Symmetry sectors of hard-core bosons on a triangle with a tail

The bonds ⟨ij⟩ are 1–2, 1–3, 2–3, 3–4. N bosons, at most one to a site, have H = Σ [V nᵢnⱼ + t(bᵢ†bⱼ + bⱼ†bᵢ)]. Enclose the lowest eigenvalue E₀, and find its symmetry, for
  (a) N = 2; t = 1; V = 8 on 3–4 and 4 elsewhere
  (b) N = 2; t = 1; V = 3 on 3–4 and −4 elsewhere
  (c) N = 2; t = 2; V = 4 on 1–2 and 1 elsewhere
  (d) N = 2; t = 1; V = 3

Bounds are rounded outwards (lower ones down, upper ones up), and the distance from E₀ to the levels of any other sector is rounded down.

(a) Split the 6 states by their sign under the site swap (1 2). In a sector, the amplitudes of a few configurations fix the rest, and each row below gives Hψ at one of them.

Sector (+), on 1100, 1010, 1001, 0011: [[4, 2, 0, 0], [1, 5, 1, 0], [0, 1, 1, 1], [0, 0, 2, 8]]. Each diagonal entry, less the sizes of the rest of its row, gives the start of a Gershgorin disc: 2, 3, −1, 6. So no level is below −1.

Sector (−), on 1010, 1001: [[3, 1], [1, −1]]. Its characteristic polynomial is x² − 2x − 4. The lowest root is 1 − √5 ≈ −1.2361.

So E₀ = 1 − √5 ≈ −1.2361, in sector (−). Every level of the other sector is at least 0.23 higher. A bound from the fully symmetric sector alone would have been false.

(b) Split the 6 states by their sign under the site swap (1 2).

Sector (+), on 1100, 1010, 1001, 0011: [[−4, 2, 0, 0], [1, −3, 1, 0], [0, 1, 1, 1], [0, 0, 2, 3]]. Its polynomial is x⁴ + 3x³ − 18x² − 34x + 22. At x = −5.06 − u, it is u⁴ + 17.24u³ + 90.0816u² + 139.62…u + 0.0568…, which has no zero for u ≥ 0, and at x = −5.05 it has the other sign, about −1.33. So the lowest root lies between −5.06 and −5.05.

Sector (−), on 1010, 1001: [[−5, 1], [1, −1]]. Its polynomial is x² + 6x + 4. The lowest root is −3 − √5 ≈ −5.2361.

So E₀ = −3 − √5 ≈ −5.2361, in sector (−). Every level of the other sector is at least 0.17 higher. A bound from the fully symmetric sector alone would have been false.

(c) Split the 6 states by their sign under the site swap (1 2).

Sector (+), on 1100, 1010, 1001, 0011: [[4, 4, 0, 0], [2, 3, 2, 0], [0, 2, 2, 2], [0, 0, 4, 1]]. Gershgorin's discs start at 0, −1, −2, −3. So no level is below −3.

Sector (−), on 1010, 1001: [[−1, 2], [2, −2]]. Its polynomial is x² + 3x − 2. The lowest root is −3/2 − √17/2 ≈ −3.5616.

So E₀ = −3/2 − √17/2 ≈ −3.5616, in sector (−). Every level of the other sector is at least 0.56 higher. A bound from the fully symmetric sector alone would have been false.

(d) Split the 6 states by their sign under the site swap (1 2).

Sector (+), on 1100, 1010, 1001, 0011: [[3, 2, 0, 0], [1, 4, 1, 0], [0, 1, 1, 1], [0, 0, 2, 3]]. Gershgorin's discs start at 1, 2, −1, 1. So no level is below −1.

Sector (−), on 1010, 1001: [[2, 1], [1, −1]]. Its polynomial is x² − x − 3. The lowest root is 1/2 − √13/2 ≈ −1.3028.

So E₀ = 1/2 − √13/2 ≈ −1.3028, in sector (−). Every level of the other sector is at least 0.30 higher. A bound from the fully symmetric sector alone would have been false.